Barta's bound for the XXZ model on an 18-site fragment of the kagome lattice

For 18 spins 1/2, H = Σ (−SᵢˣSⱼˣ − SᵢʸSⱼʸ − 0.5 SᵢᶻSⱼᶻ) over 26 bonds: the path 4–5–…–8, the path 11–12–…–15, 1–3, 2–4, 2–5, 3–6, 3–7, 5–9, 6–9, 7–10, 8–10, 9–12, 9–13, 10–14, 10–15, 11–16, 12–16, 13–17, 14–17, 17–18. Bound the lowest energy E with total Sᶻ = 0, and the step from E to the lowest energy with Sᶻ = 1.

Bounds are rounded outwards (lower ones down, upper ones up) unless marked “about”, and the stars' minima are rounded down. Errors and the step's range come from the printed bounds.

Every exchange element is −1/2, though the graph has odd loops, so E ≥ min Hψ/ψ for any ψ > 0 on the 48,620 configurations with 9 spins down. If a counts antiparallel bonds, ψ = 1 has Hψ/ψ = −3.25 − 0.25a. As a is at most 18 and averages 26×2×9×9/(18×17) = 234/17, −7.75 ≤ E ≤ −6.691.

Take ψ = tᵃ with t = 1.06. Exchanging an antiparallel bond's spins adds −½t^(the change in a) to the diagonal energy. The worst configuration at each a:
a | configurations | down spins of the worst | Hψ/ψ
18 | 2402 | {1,2,5,7,9,10,11,14,17} | 1.25 − ½(12 + 2t⁻¹ + 4t⁻²) ≥ −7.474
17 | 3724 | {1,2,5,7,9,10,11,13,14} | 1 − ½(2t + 11 + t⁻¹ + 3t⁻²) ≥ −7.367
16 | 5970 | {2,3,4,7,10,11,12,13,17} | 0.75 − ½(5t² + t + 7 + t⁻¹ + 2t⁻²) ≥ −7.451
15 | 7824 | {2,3,4,7,10…14} | 0.5 − ½(5t² + 3t + 7) ≥ −7.399
14 | 7610 | {2,3,4,6,7,11,13,14,17} | 0.25 − ½(9t² + 5) ≥ −7.307
13 | 7204 | {1,2,5,8,9,10,12,13,14} | −½(t⁴ + t³ + 6t² + t + 4) ≥ −7.128
12 | 5338 | {1,2,5,8,9,10,13,14,17} | −0.25 − ½(t⁴ + 8t² + 3) ≥ −6.876
11 | 3828 | {1,2,5,9,10,12,13,14,15} | −0.5 − ½(2t⁴ + 2t³ + 5t² + 2) ≥ −6.763
10 | 2490 | {3,6,7,8,9,11,12,13,17} | −0.75 − ½(4t⁴ + 3t² + t + 2) ≥ −6.491
9 | 1224 | {1,2,4,5,10,11,14,15,16} | −1 − ½(4t⁴ + t³ + 4t²) ≥ −6.368
8 | 670 | {2,4,7,8,10,11,12,15,16} | −1.25 − ½(4t⁴ + t³ + 3t²) ≥ −6.056
7 | 200 | {3,6,7,8,9,11,12,13,16} | −1.5 − ½(4t⁴ + t³ + 2t²) ≥ −5.745
6 | 110 | {1,3,6,7,9,11,12,13,16} | −1.75 − ½(4t⁴ + t³ + t²) ≥ −5.433
5 | 20 | {1,2,4,5,9,11,12,13,16} | −2 − ½(3t⁴ + t³ + t²) ≥ −5.052
4 | 6 | {1…9} | −2.25 − ½(3t⁴ + t²) ≥ −4.706
So E ≥ −7.474. Raising t worsens the row a = 16, and lowering it a = 18. Numerically, those values of a hold 22% and 16% of the true state's weight.

For comparison, a star of d bonds with Sᶻ = m has its lowest level at −Δ/4 − ½√((d+1)²/4 + (Δ² − 1)m²) if |m| ≤ (d − 1)/2, where Δ = −0.5 is the zz coupling. Its polarized states, at Δd/4, lie higher. H is half the sum of the stars of 1, 2, 3 and 4 bonds around every site, with the minima 0.125 − 2/4, 0.125 − ½√(1.5² − 0.75×0.5²), 0.125 − 4/4 and 0.125 − ½√(2.5² − 0.75×0.5²), so E ≥ ½(−2×0.375 − 6×0.594 − 2×0.875 − 8×1.107) = −7.46.

The eigenvector certifies −6.94642 ≤ E ≤ −6.94641. Barta's and Rayleigh's bounds, each optimized, with parameters counted after symmetry and errors relative to that upper end:
  tᵃ (1 parameter): −7.462 (7.4%) and −6.863 (1.2%)
  a factor per bond (12 parameters, 0.2 s): −7.275 (4.7%) and −6.910 (0.52%)
  + pairs at distance 2 (30 parameters, 0.9 s): −7.085 (2.0%) and −6.9402 (0.089%)
  + all pairs (56 parameters, 3 s): −6.986 (0.57%) and −6.94617 (0.0035%)
Rayleigh's best t is about 1.134, and at its unrounded value Barta's bound is about −8.0.

With 8 spins down, such functions give [−6.95, −6.90348]. So by them alone the step lies between −6.95 + 6.94617 = −0.00383 and −6.90348 + 6.986 = 0.08252, which doesn't even show its sign. That sector's eigenvector certifies [−6.90376, −6.90375], and the two eigenvectors narrow the difference to [0.04265, 0.04267].